A sum of squares for free fermions on a graph of eight sites and nine bonds

The c are fermion operators, and n = c†c. There are N particles. Enclose the lowest eigenvalue E₀ of
  (a) H = −n₂ − n₃ − n₆ − n₇ − (3c†₁c₂ + c†₂c₃ + c†₂c₄ + c†₃c₄ + 3c†₄c₅ + c†₅c₆ + c†₅c₇ + c†₆c₇ + 3c†₇c₈ + h.c.); N = 6
  (b) H = n₂ + n₃ + n₆ + n₇ − (c†₁c₂ + c†₂c₃ + c†₂c₄ + c†₃c₄ + c†₄c₅ + c†₅c₆ + c†₅c₇ + c†₆c₇ + c†₇c₈ + h.c.); N = 4

Bounds are rounded outwards (lower ones down, upper ones up). Unless stated otherwise, percentages come from the rounded numbers as printed.

(a) The aim is to write the energy as a constant plus squares A†A, whose means cannot be negative. H is unchanged by complex conjugation and the site permutation (1 8)(2 7)(3 6)(4 5). Average the ground state over the group that these generate, and write ≃ between operators that then have equal means. Then H ≃ −2n₂ − 2n₃ − 12c†₁c₂ − 4c†₂c₃ − 4c†₂c₄ − 4c†₃c₄ − 6c†₄c₅. Take
  A₁ = 2c₁ − c₂ + 2c₄ − 2c₅
    A₁†A₁ = 4n₁ + n₂ + 4n₄ + 4n₅ − (2c†₁c₂ − 4c†₁c₄ + 4c†₁c₅ + 2c†₂c₄ − 2c†₂c₅ + 4c†₄c₅ + h.c.) ≃ 4n₁ + n₂ + 8n₄ − 4c†₁c₂ + 8c†₁c₄ − 8c†₁c₅ − 4c†₂c₄ + 4c†₂c₅ − 8c†₄c₅
  A₂ = c†₄ − c†₅ − 15c†₇ − 14c†₈
    A₂†A₂ = 423 − n₄ − n₅ − 225n₇ − 196n₈ + (c†₄c₅ + 15c†₄c₇ + 14c†₄c₈ − 15c†₅c₇ − 14c†₅c₈ − 210c†₇c₈ + h.c.) ≃ 423 − 196n₁ − 225n₂ − 2n₄ − 420c†₁c₂ − 28c†₁c₄ + 28c†₁c₅ − 30c†₂c₄ + 30c†₂c₅ + 2c†₄c₅
  A₃ = c†₂ + 3c†₃ + c†₄
    A₃†A₃ = 11 − n₂ − 9n₃ − n₄ − (3c†₂c₃ + c†₂c₄ + 3c†₃c₄ + h.c.) ≃ 11 − n₂ − 9n₃ − n₄ − 6c†₂c₃ − 2c†₂c₄ − 6c†₃c₄
  A₄ = c†₂ + 4c†₄ + 3c†₅
    A₄†A₄ = 26 − n₂ − 16n₄ − 9n₅ − (4c†₂c₄ + 3c†₂c₅ + 12c†₄c₅ + h.c.) ≃ 26 − n₂ − 25n₄ − 8c†₂c₄ − 6c†₂c₅ − 24c†₄c₅
  (Σn − 6) ≃ −6 + 2n₁ + 2n₂ + 2n₃ + 2n₄, whose mean is 0
Let W = 3A₁†A₁ + A₂†A₂ + 24A₃†A₃ + 7A₄†A₄ + 92(Σn − 6), and compare it with the energy term by term:
operator | coefficient in W | in 36H
c†₁c₂ | 3·(−4) − 420 = −432 | −432
c†₂c₃ | 24·(−6) = −144 | −144
c†₂c₄ | 3·(−4) − 30 + 24·(−2) + 7·(−8) = −146 | −144
c†₃c₄ | 24·(−6) = −144 | −144
c†₄c₅ | 3·(−8) + 2 + 7·(−24) = −190 | −216
n₂ | 3 − 225 + 24·(−1) + 7·(−1) + 92·2 = −69 | −72
n₃ | 24·(−9) + 92·2 = −32 | −72
n₁ | 3·4 − 196 + 92·2 = 0 | 0
c†₁c₄ | 3·8 − 28 = −4 | 0
c†₁c₅ | 3·(−8) + 28 = 4 | 0
c†₂c₅ | 3·4 + 30 + 7·(−6) = 0 | 0
n₄ | 3·8 − 2 + 24·(−1) + 7·(−25) + 92·2 = 7 | 0
1 | 423 + 24·11 + 7·26 + 92·(−6) = 317 | 0
So 36H ≃ W − 317 − 3n₂ − 40n₃ − 7n₄ + 4c†₁c₄ − 4c†₁c₅ + 2c†₂c₄ − 26c†₄c₅. As ⟨W⟩ ≥ 0 and products of n's have means in [0, 1] and the other terms in [−½, ½], E₀ ≥ (−317 − 3 − 40 − 7 − 2 − 2 − 1 − 13)/36 = −385/36 ≥ −10.6945.

For an upper bound, take the product (unnormalized; a ket lists its sites' occupations, and its own creation operators stand in the order of those sites):
  6|111010⟩ + 5|111001⟩ + 7|110110⟩ + 6|110101⟩ + 6|101110⟩ + 6|101101⟩ + 6|101011⟩ + 5|100111⟩ + 6|011110⟩ + 6|011101⟩ + 7|011011⟩ + 6|010111⟩ on sites 1, 2, 4, 5, 7 and 8, with ⟨c†₁c₂⟩ = ⟨c†₄c₅⟩ = ⟨c†₇c₈⟩ = 36/109, ⟨c†₂c₄⟩ = ⟨c†₅c₇⟩ = 39/218, ⟨n₂⟩ = ⟨n₇⟩ = 303/436
  |1⟩ on site 3
  |1⟩ on site 6
The blocks are created one after another. Between two of them, hopping has mean 0, and densities are independent. This gives −18·(36/109) − 4·(39/218) = −726/109 from the hopping and −2·(303/436) − 2 = −739/218 from the site terms. So ⟨H⟩ = −2191/218 ≤ −10.0504.

Hence −10.6945 ≤ E₀ ≤ −10.0504, a gap of 9.7% of the energy that the trial state gains by hopping (6.661). Numerically (uncertified) E₀ ≈ −10.2574, so the lower bound has 68% of the slack. Of the unrounded lower bound's slack in the ground state, in shares rounded to add up, the squares in turn hold 15%, 1%, 3%, 5%, and the leftover terms 76%.

(b) Average as before. Then H ≃ 2n₂ + 2n₃ − 4c†₁c₂ − 4c†₂c₃ − 4c†₂c₄ − 4c†₃c₄ − 2c†₄c₅. Take
  A₁ = 3c₁ − 5c₂ − 5c₃ + 8c₄ − 4c₅
    A₁†A₁ = 9n₁ + 25n₂ + 25n₃ + 64n₄ + 16n₅ − (15c†₁c₂ + 15c†₁c₃ − 24c†₁c₄ + 12c†₁c₅ − 25c†₂c₃ + 40c†₂c₄ − 20c†₂c₅ + 40c†₃c₄ − 20c†₃c₅ + 32c†₄c₅ + h.c.) ≃ 9n₁ + 25n₂ + 25n₃ + 80n₄ − 30c†₁c₂ − 30c†₁c₃ + 48c†₁c₄ − 24c†₁c₅ + 50c†₂c₃ − 80c†₂c₄ + 40c†₂c₅ − 80c†₃c₄ + 40c†₃c₅ − 64c†₄c₅
  A₂ = 4c₆ − 5c₇ + 2c₈
    A₂†A₂ = 16n₆ + 25n₇ + 4n₈ − (20c†₆c₇ − 8c†₆c₈ + 10c†₇c₈ + h.c.) ≃ 4n₁ + 25n₂ + 16n₃ − 20c†₁c₂ + 16c†₁c₃ − 40c†₂c₃
  A₃ = c†₄ − c†₆ − 5c†₇ − 8c†₈
    A₃†A₃ = 91 − n₄ − n₆ − 25n₇ − 64n₈ + (c†₄c₆ + 5c†₄c₇ + 8c†₄c₈ − 5c†₆c₇ − 8c†₆c₈ − 40c†₇c₈ + h.c.) ≃ 91 − 64n₁ − 25n₂ − n₃ − n₄ − 80c†₁c₂ − 16c†₁c₃ + 16c†₁c₅ − 10c†₂c₃ + 10c†₂c₅ + 2c†₃c₅
  A₄ = 2c†₄ + 8c†₅ + 5c†₆ + 5c†₇ + c†₈
    A₄†A₄ = 119 − 4n₄ − 64n₅ − 25n₆ − 25n₇ − n₈ − (16c†₄c₅ + 10c†₄c₆ + 10c†₄c₇ + 2c†₄c₈ + 40c†₅c₆ + 40c†₅c₇ + 8c†₅c₈ + 25c†₆c₇ + 5c†₆c₈ + 5c†₇c₈ + h.c.) ≃ 119 − n₁ − 25n₂ − 25n₃ − 68n₄ − 10c†₁c₂ − 10c†₁c₃ − 16c†₁c₄ − 4c†₁c₅ − 50c†₂c₃ − 80c†₂c₄ − 20c†₂c₅ − 80c†₃c₄ − 20c†₃c₅ − 32c†₄c₅
  (Σn − 4) ≃ −4 + 2n₁ + 2n₂ + 2n₃ + 2n₄, whose mean is 0
Let W = A₁†A₁ + 5A₂†A₂ + 2A₃†A₃ + 3A₄†A₄ + 66(Σn − 4):
operator | in W | in 80H
c†₁c₂ | −30 + 5·(−20) + 2·(−80) + 3·(−10) = −320 | −320
c†₂c₃ | 50 + 5·(−40) + 2·(−10) + 3·(−50) = −320 | −320
c†₂c₄ | −80 + 3·(−80) = −320 | −320
c†₃c₄ | −80 + 3·(−80) = −320 | −320
c†₄c₅ | −64 + 3·(−32) = −160 | −160
n₂ | 25 + 5·25 + 2·(−25) + 3·(−25) + 66·2 = 157 | 160
n₃ | 25 + 5·16 + 2·(−1) + 3·(−25) + 66·2 = 160 | 160
n₁ | 9 + 5·4 + 2·(−64) + 3·(−1) + 66·2 = 30 | 0
c†₁c₃ | −30 + 5·16 + 2·(−16) + 3·(−10) = −12 | 0
c†₁c₄ | 48 + 3·(−16) = 0 | 0
c†₁c₅ | −24 + 2·16 + 3·(−4) = −4 | 0
c†₂c₅ | 40 + 2·10 + 3·(−20) = 0 | 0
c†₃c₅ | 40 + 2·2 + 3·(−20) = −16 | 0
n₄ | 80 + 2·(−1) + 3·(−68) + 66·2 = 6 | 0
1 | 2·91 + 3·119 + 66·(−4) = 275 | 0
So 80H ≃ W − 275 − 30n₁ + 3n₂ − 6n₄ + 12c†₁c₃ + 4c†₁c₅ + 16c†₃c₅. Thus E₀ ≥ (−275 − 30 − 6 − 6 − 2 − 8)/80 = −4.0875.

For an upper bound, take the product:
  4|1100⟩ + 4|1010⟩ + 6|1001⟩ + 2|0110⟩ + 3|0101⟩ on sites 1, 2, 3 and 4, with ⟨c†₁c₂⟩ = 26/81, ⟨c†₂c₃⟩ = 16/81, ⟨c†₂c₄⟩ = 8/27, ⟨c†₃c₄⟩ = 10/27, ⟨n₂⟩ = 29/81, ⟨n₃⟩ = 20/81
  3|1010⟩ + 6|1001⟩ + 2|0110⟩ + 4|0101⟩ + 4|0011⟩ on sites 5, 6, 7 and 8, with ⟨c†₅c₆⟩ = 10/27, ⟨c†₅c₇⟩ = 8/27, ⟨c†₆c₇⟩ = 16/81, ⟨c†₇c₈⟩ = 26/81, ⟨n₆⟩ = 20/81, ⟨n₇⟩ = 29/81
This gives −4·(26/81) − 4·(16/81) − 4·(8/27) − 4·(10/27) = −128/27 from the hopping and 2·(29/81) + 2·(20/81) = 98/81 from the site terms. So ⟨H⟩ = −286/81 ≤ −3.5308.

Hence −4.0875 ≤ E₀ ≤ −3.5308, a gap of 12% of the energy that the trial state gains by hopping (4.741). Numerically E₀ ≈ −3.7489, so the lower bound has 61% of the slack. The squares hold 6%, 1%, 4%, 3%, and the leftover terms 86%.